A pseudospin-9/2 Bose gas with collision energies 0, 0, 1, 1, 6: bounds for all particle numbers

N bosons share the 10 states of a pseudospin f = 9/2, such as the lowest Landau level of a sphere with 9 vortices. With n_F the number of pairs of total spin F = 1, 3, 5, 7, 9,
H = n₅ + n₇ + 6 n₉.
Bound the ground-state energy E_N for every N, and the energy per pair e = lim 2E_N/N².

Bounds are rounded outwards (lower ones down, upper ones up), and the certificate's constant down. Gaps and percentages come from the printed numbers.

The energy per pair is linear in the fractions x_F of pairs with each F, and any condensate bounds it from above. In one Zeeman state the x_F are squared Clebsch–Gordan coefficients, and the energies are about 6 for |9/2⟩, 3.647 for |7/2⟩, 3.118 for |5/2⟩, 2.667 for |3/2⟩ and 2.523 for |1/2⟩. The lowest has x = (5/33, 20/143, 2/13, 1400/7293, 882/2431). Among all superpositions of two Zeeman states, the following have the two lowest interior minima. The state √p |7/2⟩ + √(1 − p) |−3/2⟩ has at most (62/17) p² + 2.6674 (1 − p)² + 1.6593 p(1 − p), which is at most 1.942 at p = 0.395. The state √p |5/2⟩ + √(1 − p) |−5/2⟩ has (53/17) p² + (53/17) (1 − p)² + (4033/2431) p(1 − p), which is 19191/9724 ≤ 1.974 at p = 1/2. Varying all 10 amplitudes gives e ≤ 1.851, with x ≈ (0.0042, 0.2795, 0.0650, 0.4245, 0.2268).

For k = 1, …, 9, the rank-k multipole's square, N + 2 Σ R_k(F) n_F with the 6j symbol R_k(F) = 10{9/2 9/2 F; 9/2 9/2 k}, isn't negative. So G_k = Σ R_k(F) x_F ≥ −1/(N − 1), which tends to 0. Minimizing over the x_F under such conditions bounds e from below. Start from e ≥ 0 at x₁ = 1, and each time impose the violated one that gains most. Bounds come from the unrounded minima.
1. G₁ = (−95 x₁ − 75 x₃ − 39 x₅ + 13 x₇ + 81 x₉)/99 is −95/99 there. Imposing G₁ ≥ 0 gives e ≥ 0.852, at x₃ = 13/88 and x₇ = 75/88. In its place, G₃ (which was −0.76) would give no gain, G₅ (which was −0.39) would give no gain and G₈ (which was −0.45) would give no gain.
2. G₂ = (58 x₁ + 23 x₃ − 19 x₅ − 32 x₇ + 36 x₉)/66 is −0.362 there. Imposing G₂ ≥ 0 gives e ≥ 1.621, at x₁ = 5/22, x₇ = 41/68 and x₉ = 127/748. In its place, G₃ (which was −0.21) would give 1.279.
3. G₃ = (−4550 x₁ + 555 x₃ + 2709 x₅ − 1568 x₇ + 1764 x₉)/6006 is −0.280 there. Imposing G₃ ≥ 0 gives e ≥ 1.827, at x₃ ≈ 0.294, x₅ ≈ 0.046, x₇ ≈ 0.436 and x₉ ≈ 0.224. In its place, G₈ (which was −0.090) would give 1.672.
4. G₇ = (5746 x₁ − 11424 x₃ + 19176 x₅ + 4603 x₇ + 81 x₉)/43758 is −0.010 there. Imposing G₇ ≥ 0 gives e ≥ 1.839, at x₁ ≈ 0.007, x₃ ≈ 0.278, x₅ ≈ 0.059, x₇ ≈ 0.431 and x₉ ≈ 0.225.
All 9 now hold. As Σ x_F = 1,
x₅ + x₇ + 6 x₉ ≥ 1.8388 + 3.182 G₁ + 2.218 G₂ + 1.177 G₃ + 1.19 G₇,
so for every N, 1.8388 N(N − 1) − 7.767 N ≤ 2E_N ≤ 1.851 N(N − 1). This certificate is rounded. The unrounded one, which isn't printed, proves the stronger 1.839.

Unrounded, the best condensate has, for k ≤ 8, G₁ ≈ 0, G₂ ≈ 0.00025, G₃ ≈ 0.0078, G₄ ≈ 0.026, G₅ ≈ 0.29, G₆ ≈ 0.081, G₇ ≈ 0.0011, G₈ ≈ 0.16. With its energy rounded up to 1.851, the excess of 0.0122 over 1.8388 comes from the certificate's terms (multiplier times value in the unrounded state), led by 1.177·0.00777 for G₃ (75%), 1.19·0.00111 for G₇ (11%) and 2.218·0.000250 for G₂ (5%). The other 9% is rounding.

Any q of the bosons have at least the q-particle ground energy, so that energy per pair also bounds e. It can be taken for the plain H, or after subtracting the best multiples of the G_k.
q | levels | e ≥, plain | e ≥, with G_k | gap | time
2 | 5 | 0.000 | 1.839 | 1.7% | 1 ms
3 | 15 | 0.398 | 1.839 | 1.7% | 90 ms
4 | 43 | 0.652 | 1.839 | 1.7% | 0.2 s
6 | 227 | 0.983 | 1.839 | 1.7% | 0.3 s
8 | 910 | 1.161 | 1.839 | 1.7% | 1 s
Gaps are shares of 28/11 − 1.851, the gain over the mean pair energy. So 1.839 ≤ e ≤ 1.851, with the lower bound from the unrounded certificate. With the energy capped at that upper bound, the linear program proves that the optimal condensate has 0.002 ≤ x₁ ≤ 0.015 and a spin per boson, √(24.75 G₁), of at most 0.30.

At finite N, the bounds on E_N are:
N | ≥ (same certificate) | ≥ (linear program at this N) | ≤ (diagonalization) | ≤ (condensate)
5 | −1.1 | 5.7 | 7.4 | 18.6
6 | 4.2 | 9.4 | 14.8 | 27.8
8 | 20.4 | 24.8 | 32.6 | 51.9
9 | 31.2 | 35.9 | 47.0 | 66.7
12 | 74.7 | 80.0 | 95.8 | 122.2